Frustrating spins 3/2 on a square pyramid

All 5 sites have spin s = 3/2. H = Σ J Sᵢ·Sⱼ over 8 bonds:
J = 1 on 1–2, 1–4, 2–5, 3–5, 4–5
J = x on 1–5, 2–3, 3–4
As x rises from 0, bound the first point x* at which the ground state's total spin changes.

Bounds are rounded outwards (lower ones down, upper ones up), and the intercepts and slopes of the states' lines are rounded up. Percentages come from the printed bounds.

Write H = A + xB. For x ≤ 0, Lieb–Mattis applies to the sublattices {1,5} and {2,3,4}, of spins 2×3/2 = 3 and 3×3/2 = 9/2, so S = 3/2. Let E be the lowest energy with S = 3/2, and F that of the other 7 sectors. Certified diagonalization (<0.1 s) gives, at x = 0:
S | multiplets | energy ≥ | slope ⟨B⟩ ≤
1/2 | 20 | −12.325 | 1.665
3/2 | 34 | −14.037 | 6.319
5/2 | 36 | −12.229 | 6.000
7/2 | 30 | −9.523 | 5.866
9/2 | 20 | −5.852 | 5.914
The 3 sectors left out have energy ≥ −1.172.

Split B into solvable pieces, with S(…) summing spins:
  S₃·S(2,4) ≥ −(3/2)×(3 + 1) = −6
  S₁·S₅ ≥ −(3/2)×(3/2 + 1) = −3.75
So B ≥ −6 − 3.75 = −9.75. By Weyl, F ≥ −12.325 − 9.75x while E's state at x = 0 gives E ≤ −14.036 + 6.319x, so x* ≥ 1.711/16.069 ≥ 0.106.

E and F are concave, so they lie above their chords and below their states' lines ⟨A⟩ + x⟨B⟩. The spin holds while one of E's lines is under F's chords, and has changed once one of F's lines is under E's chords. A coarse scan first finds the spin changed at x = 0.5, so start there.
x = 0.5: E ≥ −11.415 with line −12.661 + 2.494x, and F ≥ −11.918 (S = 1/2) with line −11.526 − 0.782x.
  −14.036 + 6.319x minus F's chord is −1.711 at 0 and 1.0415 at 0.5, so x* ≥ 0.5×1.711/2.7525 ≥ 0.31.
  −11.526 − 0.782x minus E's chord is 2.511 at 0 and −0.502 at 0.5, so x* ≤ 0.5×2.511/3.013 ≤ 0.42.
x = 0.35: E ≥ −11.992 with line −13.707 + 4.903x, and F ≥ −11.901 (S = 1/2) with line −12.066 + 0.472x.
  [0, 0.35] is safe: at worst, at 0.35, −11.990 < −11.901.
  −13.707 + 4.903x minus F's chord is −0.08995 at 0.35 and 0.6625 at 0.5, so x* ≥ 0.35 + 0.15×0.08995/0.75245 ≥ 0.3679.
  −12.066 + 0.472x minus E's chord is 0.0912 at 0.35 and −0.415 at 0.5, so x* ≤ 0.35 + 0.15×0.0912/0.5062 ≤ 0.3771.
x = 0.38: E ≥ −11.8492 with line −13.5835 + 4.5641x, and F ≥ −11.8898 (S = 1/2) with line −11.9909 + 0.2662x.
  −13.5835 + 4.5641x minus F's chord is −0.085065 at 0.35 and 0.040658 at 0.38, so x* ≥ 0.35 + 0.03×0.085065/0.125723 ≥ 0.3702.
  −11.9909 + 0.2662x minus E's chord is 0.09427 at 0.35 and −0.040544 at 0.38, so x* ≤ 0.35 + 0.03×0.09427/0.134814 ≤ 0.3710.

So 0.3702 ≤ x* ≤ 0.3710. The width is 0.22% of the lower end, and Weyl's bound reached 29% of that end. To first order in x, S = 1/2 would cross at (−12.325 + 14.037)/(6.319 − 1.665) ≈ 0.368. Classical spins start to cant near 0.310. Further diagonalization finds a ground state with S = 1/2 at x = 0.372, 0.5, 1, 1.5 and 2; S = 3/2 at x = 3, 5 and 10.